# One sum-of-squares proof for a whole range of a parameter: one Be–S σ bond and one unpaired electron of BeS⁺ at 2.50 Å

BeS⁺, with its nuclei 2.50 Å apart along z. We keep 3 electrons in 3 localized ROHF/cc-pVTZ orbitals of the doublet, and freeze the other 16. Filled in the mean field: 1 = σ(Be–S). Half filled: 2 = p(S). Empty: 3 = σ*(Be–S). Only the repulsion integrals that round to at least 20 millihartree in size are kept, and the mean field of the others is included in h.

H = Σ h_pq E_pq + ½ Σ (pq|rs) (E_pq E_rs − δ_qr E_ps), where E_pq = a†_p↑ a_q↑ + a†_p↓ a_q↓. It is defined by these rounded integrals, in units of 5 millihartree, with h_pq = h_qp and (pq|rs) = (qp|rs) = (rs|pq). Any others are zero.
h11 = −280, h22 = −260, h33 = −226, h13 = 21
(11|11) = 81, (11|22) = 66, (11|33) = 74, (22|22) = 97, (22|33) = 70, (33|33) = 73
(12|12) = 4, (13|13) = 20
(22|13) = −21, (33|13) = −8

Bounds in tables are rounded outwards, and gaps and percentages come from the printed numbers. Means, estimates and other approximate numbers below are rounded one at a time, so a list of them can miss its exact total in the last digit, and one that shows as zero may just be small.

Write E12 for E_pq with p = 1 and q = 2, n1 = E11, T12 = E12 + E21 and d1 = n1 (n1 − 1)/2. Consider H + λW for 0 ≤ λ ≤ 1, with
W = −10(E31² + E13²)
At λ = 1 this switches off the term that moves a pair between orbitals 1 and 3. Let E(λ) be the lowest energy of 3 electrons in a doublet with the symmetry of the configurations below, which H and W don't connect to any others. Bounds on a grid of values give only the chords between them. The aim is a curved lower bound for every λ at once, by interpolating between sums of squares for the two ends.

## The matrices

Use these orthogonal configurations, where |2↑0⟩ means a†_1↑ a†_1↓ a†_2↑ acting on the vacuum, and so on:
φ1 = |2↑0⟩
φ2 = |↑↓↑⟩ − |↓↑↑⟩
φ3 = 2|↑↑↓⟩ − |↑↓↑⟩ − |↓↑↑⟩
φ4 = |0↑2⟩
Their squared norms form the diagonal matrix G = (1, 2, 6, 1). Measure all energies from −611. The lower triangle of ⟨φi|H + 611|φj⟩, which we now call H, is
φ1: 0
φ2: 0, 98
φ3: 0, 60, 366
φ4: 20, 8, 24, 112
The nonzero elements of ⟨φi|W|φj⟩, with i ≥ j, are
W41 = −20

## Upper bounds

Any fixed vector x of coefficients has an energy that is linear in λ, and so gives an upper bound for every λ. Diagonalize numerically at the start, the middle and the end, and scale and round each ground state:
x = (100, 1, 1, −18) gives E(λ) ≤ (−36280 + 72000 λ)/10332 ≈ −3.51 + 6.97 λ
x = (100, 0, 1, −9) gives E(λ) ≤ (−26994 + 36000 λ)/10087 ≈ −2.68 + 3.57 λ
x = (1, 0, 0, 0) gives E(λ) ≤ 0

## The two ends, and the chord

A symmetric matrix is a sum of squares if Gaussian elimination meets only positive pivots, since each step completes one square. Take energies just under the computed ones at the ends, and lower them by small margins that are chosen later:
M = H + 3.55 G has pivots of about 3.6, 105, 353 and 1.2.
N = H + W + 0.03 G has pivots of about 0.030, 98, 329 and 110.
So (1 − λ) M + λ N is a sum of squares too, and E(λ) ≥ −3.55 + 3.52 λ. This says that E is concave. At λ = ½ the chord is about 0.90 below the upper bound, with both rounded outwards as in the table at the end, so there may be room to add κ λ(1 − λ), with κ up to about 3.60.

## Adding a curvature

Multiplying the linear terms by (1 − λ) + λ = 1 gives
(1 − λ) M + λ N − κ λ(1 − λ) G = (1 − λ)² M + λ² N + λ(1 − λ)(M + N − κG).
So it is enough that M + N − κG be positive. But M + N is twice the matrix at λ = ½, measured from the chord, so this allows only about half the room. Here and below, we find the largest κ that works by diagonalizing numerically, and round it down. With κ = 1.78 its pivots are about 1.8, 200, 671 and 0.099.

## Interpolating inside the squares

The other half is lost because (1 − λ)² M + λ² N doesn't vanish on the ground state at λ. Let A and B be the square roots (G^(−½) M G^(−½))^½ G^½ and (G^(−½) N G^(−½))^½ G^½, so that AᵀA = M and BᵀB = N. A nearly annihilates the first ground state and B the last, so if those states are similar, A and B map a state in between to nearly opposite vectors, and C = (1 − λ) A + λ B nearly annihilates it. For any A and B, the matrix above equals
CᵀC + (1 − λ)² (M − AᵀA) + λ² (N − BᵀB) + λ(1 − λ)(M + N − AᵀB − BᵀA − κG).
To leave room for rounding them to one decimal, use M − 0.03 G and N − 0.02 G under the square roots, and multiply A by 0.94 and B by 0.97. Those multiples of G are the margins. To find them and the two factors, we back off in small steps until M − AᵀA and N − BᵀB are positive. We keep the first choice that works, which need not give the best bound. The rows of A are then
(0.4, −0.1, −0.2, 1.7)
(−0.1, 9.5, 2.6, 0.3)
(−0.1, 1.5, 18.3, 0.5)
(1.7, 0.4, 1.2, 9.9)
and those of B are
(0.1, 0, 0, 0)
(0, 9.5, 2.8, 0.3)
(0, 1.6, 18.3, 0.5)
(0, 0.4, 1.2, 10.2)

M − AᵀA has pivots of about 0.48, 12, 40 and 0.045, and N − BᵀB of about 0.020, 5.1, 19 and 7.5. The lower triangle of M + N − AᵀB − BᵀA is
φ1: 3.5
φ2: 0.44, 17.54
φ3: 0.09, 11.01, 66.26
φ4: 2.57, 0.71, 3.96, 24.94
Subtracting κG with κ = 3.17 leaves pivots of about 0.33, 11, 36 and 0.045. That is 88% of the room.

## Result

All the pivots' signs were checked in exact arithmetic, so for every λ from 0 to 1 it is proved that, measured from −611,
E(λ) ≥ −3.55 + 3.52 λ + 3.17 λ(1 − λ).
The table compares this with the best of the three upper bounds, and with diagonalizing in floating point, which isn't part of the proof.

| λ | chord | lower bound | upper bound | computed E |
| --- | --- | --- | --- | --- |
| 0 | −3.55 | −3.55 | −3.51 | −3.51 |
| 0.25 | −2.67 | −2.08 | −1.78 | −2.00 |
| 0.5 | −1.79 | −1.00 | −0.89 | −0.90 |
| 0.75 | −0.91 | −0.32 | 0.00 | −0.23 |
| 1 | −0.03 | −0.03 | 0.00 | 0.00 |

# The same method for 4 electrons in 4 orbitals of thioformamide with its C–S bond stretched to 2.60 Å

Thioformamide (CH₃NS, SMILES NC=S), with its C–S bond stretched from 1.63 to 2.60 Å. Bond lengths in Å: N–C 1.34. We keep 4 electrons in 4 localized RHF/cc-pVDZ orbitals, and freeze the other 28. Filled in the mean field: 1 = σ(C–S), 2 = p(S). Empty: 3 = π*(N–C), 4 = σ*(C–S). Only the repulsion integrals that round to at least 30 millihartree in size are kept, and the mean field of the others is included in h.

H = Σ h_pq E_pq + ½ Σ (pq|rs) (E_pq E_rs − δ_qr E_ps), where E_pq = a†_p↑ a_q↑ + a†_p↓ a_q↓. It is defined by these rounded integrals, in units of 10 millihartree, with h_pq = h_qp and (pq|rs) = (qp|rs) = (rs|pq). Any others are zero.
h11 = −158, h22 = −129, h33 = −109, h44 = −132, h14 = 2, h23 = −3
(11|11) = 57, (11|22) = 26, (11|33) = 46, (11|44) = 35, (22|22) = 46, (22|33) = 19, (22|44) = 39, (33|33) = 55, (33|44) = 26, (44|44) = 44
(13|13) = 5, (14|14) = 8
(11|14) = 11, (22|14) = −6, (22|23) = 3, (33|14) = 11, (33|23) = −3, (44|14) = −4

Consider H + λW for 0 ≤ λ ≤ 1, with
W = −25 T14
At λ = 1 this mixes orbitals 1 and 4, as an electric field would. Let E(λ) be the lowest energy of 4 electrons in a singlet with the symmetry of the configurations below, which H and W don't connect to any others.

## The matrices

Use these orthogonal configurations, where |↑20↓⟩ means a†_1↑ a†_2↑ a†_2↓ a†_4↓ acting on the vacuum, and so on:
φ1 = |2200⟩
φ2 = |↑20↓⟩ − |↓20↑⟩
φ3 = |0220⟩
φ4 = |0202⟩
Their squared norms form the diagonal matrix G = (1, 2, 1, 1). Measure all energies from −367. The lower triangle of ⟨φi|H + 367|φj⟩, which we now call H, is
φ1: 0
φ2: 2, 76
φ3: 5, 0, 68
φ4: 8, −28, 0, 91
The nonzero elements of ⟨φi|W|φj⟩, with i ≥ j, are
W21 = −50, W42 = −50

## Upper bounds

Diagonalize numerically at the start, the middle and the end, and scale and round each ground state:
x = (20, −1, −1, −2) gives E(λ) ≤ (−524 + 1800 λ)/407 ≈ −1.29 + 4.42 λ
x = (20, 6, −1, 2) gives E(λ) ≤ (3416 − 13200 λ)/477 ≈ 7.16 − 27.67 λ
x = (20, 11, −1, 6) gives E(λ) ≤ (11444 − 28600 λ)/679 ≈ 16.85 − 42.12 λ

## The two ends, and the chord

Take energies just under the computed ones at the ends, and lower them by small margins that are chosen later:
M = H + 1.37 G has pivots of about 1.4, 76, 50 and 3.3.
N = H + W + 25.33 G has pivots of about 25, 36, 90 and 0.65.
So (1 − λ) M + λ N is a sum of squares too, and E(λ) ≥ −1.37 − 23.96 λ. At λ = ½ the chord is about 6.68 below the upper bound, with both rounded outwards as in the table at the end, so there may be room to add κ λ(1 − λ), with κ up to about 26.72.

## Adding a curvature

Multiplying the linear terms by (1 − λ) + λ = 1 gives
(1 − λ) M + λ N − κ λ(1 − λ) G = (1 − λ)² M + λ² N + λ(1 − λ)(M + N − κG).
So it is enough that M + N − κG be positive. With κ = 13.24 its pivots are about 13, 22, 88 and 1.4.

## Interpolating inside the squares

Let A and B be the square roots (G^(−½) M G^(−½))^½ G^½ and (G^(−½) N G^(−½))^½ G^½, so that AᵀA = M and BᵀB = N.
To leave room for rounding them to one decimal, use M − 0.03 G and N − 0.03 G under the square roots, and multiply A by 0.94 and B by 0.94. The rows of A are then
(0.2, 0.5, 0.6, 0.8)
(0.4, 8.1, 0, −1.2)
(0.6, 0, 7.8, 0)
(0.8, −1.7, 0, 8.9)
and those of B are
(3.1, −5, 0.4, −0.4)
(−3.5, 8.1, 0.1, −3.3)
(0.4, 0.1, 9.1, 0)
(−0.4, −4.6, 0, 9.6)

M − AᵀA has pivots of about 0.17, 10, 7.9 and 0.73, and N − BᵀB of about 3.2, 3.3, 9.9 and 0.32. The lower triangle of M + N − AᵀB − BᵀA is
φ1: 28.42
φ2: −18.5, 63.54
φ3: −0.56, 1.21, 20.26
φ4: 6.6, −8.09, 0.04, 30.54
Subtracting κG with κ = 16.77 leaves pivots of about 12, 0.62, 3.3 and 0.61. That is 63% of the room.

## Result

All the pivots' signs were checked in exact arithmetic, so for every λ from 0 to 1 it is proved that, measured from −367,
E(λ) ≥ −1.37 − 23.96 λ + 16.77 λ(1 − λ).
The table compares this with the best of the three upper bounds, and with diagonalizing in floating point, which isn't part of the proof.

| λ | chord | lower bound | upper bound | computed E |
| --- | --- | --- | --- | --- |
| 0 | −1.37 | −1.37 | −1.28 | −1.33 |
| 0.25 | −7.36 | −4.22 | −0.18 | −1.84 |
| 0.5 | −13.35 | −9.16 | −6.67 | −6.73 |
| 0.75 | −19.34 | −16.20 | −14.73 | −15.10 |
| 1 | −25.33 | −25.33 | −25.26 | −25.29 |

# The same method for one N–S π bond and two lone pairs of the molecule N=S

The molecule HNS (SMILES N=S). It lies in the xy plane. Bond lengths in Å: N–S 1.54. We keep 6 electrons in 4 atom-centred combinations of RHF/cc-pVDZ orbitals, and freeze the other 18. They are 1 = s(S), 2 = pz(N), 3 = pz(S), 4 = p(S). Only the Coulomb integrals (pp|qq) and the larger exchange integrals (pq|pq) are kept, and the mean field of the others is included in h.

H = Σ h_pq E_pq + ½ Σ (pq|rs) (E_pq E_rs − δ_qr E_ps), where E_pq = a†_p↑ a_q↑ + a†_p↓ a_q↓. It is defined by these rounded integrals, in units of 5 millihartree, with h_pq = h_qp and (pq|rs) = (qp|rs) = (rs|pq). Any others are zero.
h11 = −576, h22 = −392, h33 = −486, h44 = −485, h23 = −24
(11|11) = 112, (11|22) = 53, (11|33) = 94, (11|44) = 95, (22|22) = 141, (22|33) = 62, (22|44) = 58, (33|33) = 97, (33|44) = 85, (44|44) = 96
(13|13) = 18, (14|14) = 20, (34|34) = 5

Consider H + λW for 0 ≤ λ ≤ 1, with
W = 24 T23
At λ = 1 this switches off the hopping between orbitals 2 and 3, as stretching would. Let E(λ) be the lowest energy of 6 electrons in a singlet with the symmetry of the configurations below, which H and W don't connect to any others.

## The matrices

Use these orthogonal configurations, where |2↑↓2⟩ means a†_1↑ a†_1↓ a†_2↑ a†_3↓ a†_4↑ a†_4↓ acting on the vacuum, and so on:
φ1 = |2220⟩
φ2 = |2202⟩
φ3 = |2↑↓2⟩ − |2↓↑2⟩
φ4 = |2022⟩
φ5 = |0222⟩
Their squared norms form the diagonal matrix G = (1, 1, 2, 1, 1). Measure all energies from −1833. The lower triangle of ⟨φi|H + 1833|φj⟩, which we now call H, is
φ1: 75
φ2: 5, 60
φ3: 0, −48, 0
φ4: 0, 0, −48, 54
φ5: 20, 18, 0, 0, 251
The nonzero elements of ⟨φi|W|φj⟩, with i ≥ j, are
W32 = 48, W43 = 48

## Upper bounds

Diagonalize numerically at the start, the middle and the end, and scale and round each ground state:
x = (0, 11, 20, 12, −1) gives E(λ) ≤ (−29269 + 44160 λ)/1066 ≈ −27.46 + 41.43 λ
x = (−1, 18, 50, 19, −1) gives E(λ) ≤ (−139128 + 177600 λ)/5687 ≈ −24.46 + 31.23 λ
x = (0, 0, 1, 0, 0) gives E(λ) ≤ 0

## The two ends, and the chord

Take energies just under the computed ones at the ends, and lower them by small margins that are chosen later:
M = H + 27.52 G has pivots of about 103, 87, 29, 1.1 and 39.
N = H + W + 0.03 G has pivots of about 75, 60, 0.060, 54 and 241.
So (1 − λ) M + λ N is a sum of squares too, and E(λ) ≥ −27.52 + 27.49 λ. At λ = ½ the chord is about 4.94 below the upper bound, with both rounded outwards as in the table at the end, so there may be room to add κ λ(1 − λ), with κ up to about 19.76.

## Adding a curvature

Multiplying the linear terms by (1 − λ) + λ = 1 gives
(1 − λ) M + λ N − κ λ(1 − λ) G = (1 − λ)² M + λ² N + λ(1 − λ)(M + N − κG).
So it is enough that M + N − κG be positive. With κ = 9.84 its pivots are about 168, 137, 19, 1.9 and 22.

## Interpolating inside the squares

Let A and B be the square roots (G^(−½) M G^(−½))^½ G^½ and (G^(−½) N G^(−½))^½ G^½, so that AᵀA = M and BᵀB = N.
To leave room for rounding them to one decimal, use M − 0.02 G and N − 0.02 G under the square roots, and multiply A by 0.94 and B by 0.97. The rows of A are then
(9.5, 0.2, 0.1, 0, 0.7)
(0.2, 8.2, −4.2, −0.6, 0.7)
(0.1, −3, 3.5, −3.1, 0.1)
(0, −0.6, −4.3, 7.9, 0)
(0.7, 0.7, 0.2, 0, 15.7)
and those of B are
(8.4, 0.3, 0, 0, 0.8)
(0.3, 7.5, 0, 0, 0.7)
(0, 0, 0.1, 0, 0)
(0, 0, 0, 7.1, 0)
(0.8, 0.7, 0, 0, 15.3)

M − AᵀA has pivots of about 12, 10, 3.4, 0.13 and 25, and N − BᵀB of about 3.7, 3.2, 0.050, 3.6 and 15. The lower triangle of M + N − AᵀB − BᵀA is
φ1: 16.71
φ2: 0.46, 23.45
φ3: 0.25, −16.37, 54.4
φ4: 0.18, 8.76, −17.16, 23.37
φ5: 2.9, 2.94, −0.21, 0.42, 47.03
Subtracting κG with κ = 12.62 leaves pivots of about 4.1, 11, 4.2, 0.078 and 0.49. That is 64% of the room.

## Result

All the pivots' signs were checked in exact arithmetic, so for every λ from 0 to 1 it is proved that, measured from −1833,
E(λ) ≥ −27.52 + 27.49 λ + 12.62 λ(1 − λ).
The table compares this with the best of the three upper bounds, and with diagonalizing in floating point, which isn't part of the proof.

| λ | chord | lower bound | upper bound | computed E |
| --- | --- | --- | --- | --- |
| 0 | −27.52 | −27.52 | −27.45 | −27.50 |
| 0.25 | −20.65 | −18.29 | −17.10 | −17.56 |
| 0.5 | −13.78 | −10.62 | −8.84 | −8.85 |
| 0.75 | −6.91 | −4.54 | −1.04 | −2.46 |
| 1 | −0.03 | −0.03 | 0.00 | 0.00 |

# The same method for the π and unpaired electrons of the radical cation of 2H-azirine with its C2–H6 bond stretched to 1.40 Å

C₂H₃N⁺, the radical cation of 2H-azirine (SMILES C1C=N1, with its heavy atoms numbered from the left), with its C2–H6 bond stretched from 1.07 to 1.40 Å. Its heavy atoms lie in the xy plane. Bond lengths in Å: C1–C2 1.65; C2–N 1.21; C1–N 1.41. We keep 3 electrons in 3 localized ROHF/cc-pVDZ orbitals of the doublet, and freeze the other 18. Filled in the mean field: 1 = πz(C2–N). Half filled: 2 = p(C1) + p(C2) + sp(N). Empty: 3 = πz*(C2–N). Only the repulsion integrals that round to at least 20 millihartree in size are kept, and the mean field of the others is included in h.

H = Σ h_pq E_pq + ½ Σ (pq|rs) (E_pq E_rs − δ_qr E_ps), where E_pq = a†_p↑ a_q↑ + a†_p↓ a_q↓. It is defined by these rounded integrals, in units of 10 millihartree, with h_pq = h_qp and (pq|rs) = (qp|rs) = (rs|pq). Any others are zero.
h11 = −173, h22 = −148, h33 = −134, h13 = 9
(11|11) = 54, (11|22) = 40, (11|33) = 52, (22|22) = 43, (22|33) = 40, (33|33) = 54
(13|13) = 15
(11|13) = −5, (22|13) = −3

Consider H + λW for 0 ≤ λ ≤ 1, with
W = 20 T13
At λ = 1 this mixes orbitals 1 and 3, as an electric field would. Let E(λ) be the lowest energy of 3 electrons in a doublet with the symmetry of the configurations below, which H and W don't connect to any others.

## The matrices

Use these orthogonal configurations, where |2↑0⟩ means a†_1↑ a†_1↓ a†_2↑ acting on the vacuum, and so on:
φ1 = |2↑0⟩
φ2 = |↑↓↑⟩ − |↓↑↑⟩
φ3 = 2|↑↑↓⟩ − |↑↓↑⟩ − |↓↑↑⟩
φ4 = |0↑2⟩
Their squared norms form the diagonal matrix G = (1, 2, 6, 1). Measure all energies from −360. The lower triangle of ⟨φi|H + 360|φj⟩, which we now call H, is
φ1: 0
φ2: −1, 59
φ3: −3, 45, 267
φ4: 15, −6, −18, 78
The nonzero elements of ⟨φi|W|φj⟩, with i ≥ j, are
W21 = −20, W31 = −60, W42 = −20, W43 = −60

## Upper bounds

Diagonalize numerically at the start, the middle and the end, and scale and round each ground state:
x = (5, 0, 0, −1) gives E(λ) ≤ (−72)/26 ≈ −2.77
x = (25, 2, 2, −3) gives E(λ) ≤ (4 − 7040 λ)/666 ≈ 0.01 − 10.57 λ
x = (50, 8, 8, 1) gives E(λ) ≤ (24618 − 65280 λ)/3013 ≈ 8.17 − 21.67 λ

## The two ends, and the chord

Take energies just under the computed ones at the ends, and lower them by small margins that are chosen later:
M = H + 2.81 G has pivots of about 2.8, 64, 251 and 0.72.
N = H + W + 13.53 G has pivots of about 14, 53, 2.7 and 32.
So (1 − λ) M + λ N is a sum of squares too, and E(λ) ≥ −2.81 − 10.72 λ. At λ = ½ the chord is about 2.90 below the upper bound, with both rounded outwards as in the table at the end, so there may be room to add κ λ(1 − λ), with κ up to about 11.60.

## Adding a curvature

Multiplying the linear terms by (1 − λ) + λ = 1 gives
(1 − λ) M + λ N − κ λ(1 − λ) G = (1 − λ)² M + λ² N + λ(1 − λ)(M + N − κG).
So it is enough that M + N − κG be positive. With κ = 5.78 its pivots are about 11, 93, 161 and 0.065.

## Interpolating inside the squares

Let A and B be the square roots (G^(−½) M G^(−½))^½ G^½ and (G^(−½) N G^(−½))^½ G^½, so that AᵀA = M and BᵀB = N.
To leave room for rounding them to one decimal, use M − 0.02 G and N − 0.02 G under the square roots, and multiply A by 0.9 and B by 0.94. The rows of A are then
(0.3, 0, −0.1, 1.5)
(0, 7.1, 2.3, −0.2)
(−0.1, 1.3, 15, −0.4)
(1.5, −0.3, −1, 7.9)
and those of B are
(1.5, −2.2, −6.5, 0.7)
(−1.5, 8.3, 1.2, −1)
(−2.6, 0.7, 15.7, −1.7)
(0.7, −1.4, −4.2, 8.7)

M − AᵀA has pivots of about 0.46, 12, 46 and 0.14, and N − BᵀB of about 1.8, 6.5, 0.21 and 6.6. The lower triangle of M + N − AᵀB − BᵀA is
φ1: 12.82
φ2: −4.93, 30.16
φ3: −12.88, 28.6, 145.82
φ4: 7.45, −3.78, −9.98, 31.02
Subtracting κG with κ = 9.08 leaves pivots of about 3.7, 5.5, 22 and 0.088. That is 78% of the room.

## Result

All the pivots' signs were checked in exact arithmetic, so for every λ from 0 to 1 it is proved that, measured from −360,
E(λ) ≥ −2.81 − 10.72 λ + 9.08 λ(1 − λ).
The table compares this with the best of the three upper bounds, and with diagonalizing in floating point, which isn't part of the proof.

| λ | chord | lower bound | upper bound | computed E |
| --- | --- | --- | --- | --- |
| 0 | −2.81 | −2.81 | −2.76 | −2.79 |
| 0.25 | −5.49 | −3.79 | −2.76 | −3.37 |
| 0.5 | −8.17 | −5.90 | −5.27 | −5.28 |
| 0.75 | −10.85 | −9.15 | −8.07 | −8.65 |
| 1 | −13.53 | −13.53 | −13.49 | −13.50 |

# The same method for one O–O σ bond and one lone pair of peroxynitrous acid with its O1–O2 bond stretched to 1.85 Å

Peroxynitrous acid (HNO₃, SMILES OON=O, with its heavy atoms numbered from the left), with its O1–O2 bond stretched from 1.56 to 1.85 Å. We keep 4 electrons in 3 delocalized RHF/6-31G orbitals, named by their main parts, and freeze the other 28. Filled in the mean field: 1 = p(O2→O1) − sp(N), 2 = p(O1→O2) + p(O2→O1) + sp(N). Empty: 3 = p(O1→O2) − p(O2→O1) − sp(N). Only the repulsion integrals that round to at least 20 millihartree in size are kept, and the mean field of the others is included in h.

H = Σ h_pq E_pq + ½ Σ (pq|rs) (E_pq E_rs − δ_qr E_ps), where E_pq = a†_p↑ a_q↑ + a†_p↓ a_q↓. It is defined by these rounded integrals, in units of 10 millihartree, with h_pq = h_qp and (pq|rs) = (qp|rs) = (rs|pq). Any others are zero.
h11 = −212, h22 = −176, h33 = −146, h12 = 6, h13 = 5, h23 = 20
(11|11) = 60, (11|22) = 44, (11|33) = 41, (22|22) = 46, (22|33) = 48, (33|33) = 56
(12|12) = 17, (13|13) = 9, (23|23) = 19
(11|12) = −9, (11|23) = −15, (22|12) = 2, (33|12) = 10, (33|13) = −5, (33|23) = 4
(12|13) = −9, (12|23) = 5, (13|23) = 5

Consider H + λW for 0 ≤ λ ≤ 1, with
W = −248 − 81 n1 − 59 n2 + 4 n3 − T12 − T23 − H
At λ = 1 this replaces H by its spin-averaged Fock operator, with a constant that keeps the mean-field energy fixed. Perturbation theory follows this path backwards, starting at λ = 1 and switching the correlation on. Let E(λ) be the lowest energy of 4 electrons in a singlet.

## The matrices

Use these orthogonal configurations, where |2↑↓⟩ means a†_1↑ a†_1↓ a†_2↑ a†_3↓ acting on the vacuum, and so on:
φ1 = |220⟩
φ2 = |2↑↓⟩ − |2↓↑⟩
φ3 = |202⟩
φ4 = |↑2↓⟩ − |↓2↑⟩
φ5 = |↑↓2⟩ − |↓↑2⟩
φ6 = |022⟩
Their squared norms form the diagonal matrix G = (1, 2, 1, 2, 2, 1). Measure all energies from −528. The lower triangle of ⟨φi|H + 528|φj⟩, which we now call H, is
φ1: 0
φ2: −2, 106
φ3: 19, 6, 74
φ4: 0, 2, −10, 124
φ5: −10, 20, 24, −54, 230
φ6: 9, 18, 17, −10, 46, 140
and that of ⟨φi|W|φj⟩ is
φ1: 0
φ2: 0, 20
φ3: −19, −8, 52
φ4: 0, 0, 10, 46
φ5: 10, −20, −26, 56, 66
φ6: −9, −18, −17, 10, −48, 30

## Upper bounds

Diagonalize numerically at the start, the middle and the end, and scale and round each ground state:
x = (100, 3, −25, 1, 8, −6) gives E(λ) ≤ (−65648 + 170902 λ)/10809 ≈ −6.07 + 15.81 λ
x = (50, 1, −5, 0, 1, −1) gives E(λ) ≤ (−9492 + 13078 λ)/2530 ≈ −3.75 + 5.17 λ
x = (50, 1, 0, 0, 0, 0) gives E(λ) ≤ (−94 + 20 λ)/2502 ≈ −0.04 + 0.01 λ

## The two ends, and the chord

Take energies just under the computed ones at the ends, and lower them by small margins that are chosen later:
M = H + 6.1 G has pivots of about 6.1, 118, 20, 131, 73 and 6.3.
N = H + W + 0.06 G has pivots of about 0.060, 59, 126, 170, 296 and 170.
So (1 − λ) M + λ N is a sum of squares too, and E(λ) ≥ −6.1 + 6.04 λ. At λ = ½ the chord is about 1.92 below the upper bound, with both rounded outwards as in the table at the end, so there may be room to add κ λ(1 − λ), with κ up to about 7.68.

## Adding a curvature

Multiplying the linear terms by (1 − λ) + λ = 1 gives
(1 − λ) M + λ N − κ λ(1 − λ) G = (1 − λ)² M + λ² N + λ(1 − λ)(M + N − κG).
So it is enough that M + N − κG be positive. With κ = 3.79 its pivots are about 2.4, 230, 44, 296, 253 and 2.4.

## Interpolating inside the squares

Let A and B be the square roots (G^(−½) M G^(−½))^½ G^½ and (G^(−½) N G^(−½))^½ G^½, so that AᵀA = M and BᵀB = N.
To leave room for rounding them to one decimal, use M − 0.02 G and N − 0.02 G under the square roots, and multiply A by 0.9 and B by 0.97. The rows of A are then
(0.6, −0.3, 1.9, 0, −1.1, 0.6)
(−0.2, 9.7, 0.2, 0.2, 0.6, 0.6)
(1.9, 0.3, 7.8, −0.4, 1.1, 0.6)
(0, 0.2, −0.3, 10.3, −1.8, −0.2)
(−0.8, 0.6, 0.8, −1.8, 13.7, 1.3)
(0.6, 0.8, 0.6, −0.3, 1.8, 10.8)
and those of B are
(0.1, −0.2, 0, 0, 0, 0)
(−0.2, 10.9, −0.1, 0.1, 0, 0)
(0, −0.1, 10.9, 0, −0.1, 0)
(0, 0.1, 0, 12.6, 0.1, 0)
(0, 0, −0.1, 0.1, 16.7, −0.1)
(0, 0, 0, 0, −0.1, 12.6)

M − AᵀA has pivots of about 1.1, 23, 3.8, 26, 20 and 1.3, and N − BᵀB of about 0.010, 3.3, 7.1, 11, 17 and 11. The lower triangle of M + N − AᵀB − BᵀA is
φ1: 5.96
φ2: 0.46, 32.76
φ3: −1.96, 0.77, 36.32
φ4: 0.14, −2.8, −2.12, 47.08
φ5: 3.84, 3.6, −1.05, −1.79, 81.68
φ6: 1.42, 1.64, 3.17, −4.07, 2.14, 44.26
Subtracting κG with κ = 5.56 leaves pivots of about 0.40, 21, 21, 35, 18 and 5.0. That is 72% of the room.

## Result

All the pivots' signs were checked in exact arithmetic, so for every λ from 0 to 1 it is proved that, measured from −528,
E(λ) ≥ −6.1 + 6.04 λ + 5.56 λ(1 − λ).
The table compares this with the best of the three upper bounds, and with diagonalizing in floating point, which isn't part of the proof.

| λ | chord | lower bound | upper bound | computed E |
| --- | --- | --- | --- | --- |
| 0 | −6.10 | −6.10 | −6.07 | −6.08 |
| 0.25 | −4.59 | −3.55 | −2.45 | −2.99 |
| 0.5 | −3.08 | −1.69 | −1.16 | −1.18 |
| 0.75 | −1.57 | −0.53 | −0.03 | −0.29 |
| 1 | −0.06 | −0.06 | −0.02 | −0.03 |